A particle in a convex octagon

The vertices are A(3, 0), B(4, 0), C(5, 1), D(5, 3), E(4, 4), F(2, 4), G(0, 2) and H(0, 1). Bound the lowest eigenvalue λ of the continuum −∇² with hard walls.

Bounds are rounded outwards (lower ones down, upper ones up), and mean energies are rounded up. Gaps and errors come from the printed bounds.

Each side has a linear function d that vanishes on it, and a point's distance from it is d/|∇d|.

side | function | length | value at (3, 2) | length/distance
AB | d₁ = y | 1 | 2 | 1/2
BC | d₂ = y + 4 − x | √2 | 3 | 2/3
CD | d₃ = 5 − x | 2 | 2 | 1
DE | d₄ = 8 − x − y | √2 | 3 | 2/3
EF | d₅ = 4 − y | 2 | 2 | 1
FG | d₆ = x + 2 − y | 2√2 | 3 | 4/3
GH | d₇ = x | 1 | 3 | 1/3
HA | d₈ = x + 3y − 3 | √10 | 6 | 5/3

The area is S = 15.5, the perimeter P = 14.819, and the last column adds up to Q = 7.1667. As d₃ + 3d₅ + d₈ = 14, the inradius is R ≤ 14/(1 + 3 + √10) ≤ 1.955. With j = 2.4048255… the first zero of J₀, the classical inequalities for convex regions give:

name | inequality | bound
Hersch | λ ≥ (π/2R)² | 0.6455
Makai | λ ≥ (πP/4S)² | 0.5638
Faber–Krahn | λ ≥ πj²/S | 1.172
Pólya–Szegő | λ ≤ j²Q/2S | 1.337
Pólya | λ ≤ (πP/2S)² | 2.256

Next, |∇ψ|² = (1/13)(2∂xψ + 3∂yψ)² + (1/13)(3∂xψ − 2∂yψ)². The longest chords in these directions are (13/11)×(2, 3) (between E and (18/11, 5/11)) and (6/5)×(3, −2) (between C and (7/5, 17/5)). On a chord t×v, the squared derivative along v costs at least π²/t², so λ ≥ π²(121/2197 + 25/468) ≥ 1.070.

Barta's bound is the infimum of −∇²φ/φ for a positive φ. With φ = d₁^0.1 d₂^0.6 d₃^0.5 d₄^0.6 d₅^0.5 d₆^0.6 d₇^0.5 d₈^0.9 that ratio is

0.09/d₁² + 0.48/d₂² + 0.25/d₃² + 0.48/d₄² + 0.25/d₅² + 0.48/d₆² + 0.25/d₇² + 0.9/d₈² − 0.12/(d₁d₂) + 0.12/(d₁d₄) + 0.1/(d₁d₅) + 0.12/(d₁d₆) − 0.54/(d₁d₈) − 0.6/(d₂d₃) + 0.6/(d₂d₅) + 1.44/(d₂d₆) + 0.6/(d₂d₇) − 2.16/(d₂d₈) − 0.6/(d₃d₄) + 0.6/(d₃d₆) + 0.5/(d₃d₇) + 0.9/(d₃d₈) − 0.6/(d₄d₅) + 0.6/(d₄d₇) + 4.32/(d₄d₈) − 0.6/(d₅d₆) + 2.7/(d₅d₈) − 0.6/(d₆d₇) + 2.16/(d₆d₈) − 0.9/(d₇d₈).

Exact Bernstein coefficients on 18 triangles show it to be at least 0.932. At (3.63, 0.24), where d = (0.24, 0.61, 1.37, 4.13, 3.76, 5.39, 3.63, 1.35), it is 0.9522. This bound is below Faber–Krahn's.

Crouzeix–Raviart elements prove λ₂ ≥ 2.80, so Temple's bound is mean − variance/(2.80 − mean). The trial states are d₁d₂d₃d₄d₅d₆d₇d₈ times a polynomial. The mean energy and variance below belong to the polynomial that is best for Temple, and Rayleigh's upper bound has its own.

degree | terms | mean | variance | Temple | Rayleigh | gap/Rayleigh | time
0 | 1 | 1.410 | 1.1375 | 0.591 | 1.410 | 58% | 7 ms
1 | 3 | 1.4374 | 1.144 | 0.597 | 1.383 | 57% | 9 ms
2 | 6 | 1.372 | 0.960 | 0.699 | 1.293 | 46% | 9 ms
4 | 15 | 1.417 | 0.732 | 0.887 | 1.264 | 30% | 20 ms
6 | 28 | 1.430 | 0.622 | 0.975 | 1.256 | 22% | 40 ms
8 | 45 | 1.449 | 0.561 | 1.033 | 1.2522 | 18% | 70 ms

Lehmann–Goerisch with 956 quintic finite-element functions gives 1.249669 ≤ λ ≤ 1.249674. Measured from the latter, Temple's error at degree 8 is about 86 times Rayleigh's. At A, with 161.6°, ψ grows as r^1.11, but these polynomials as r².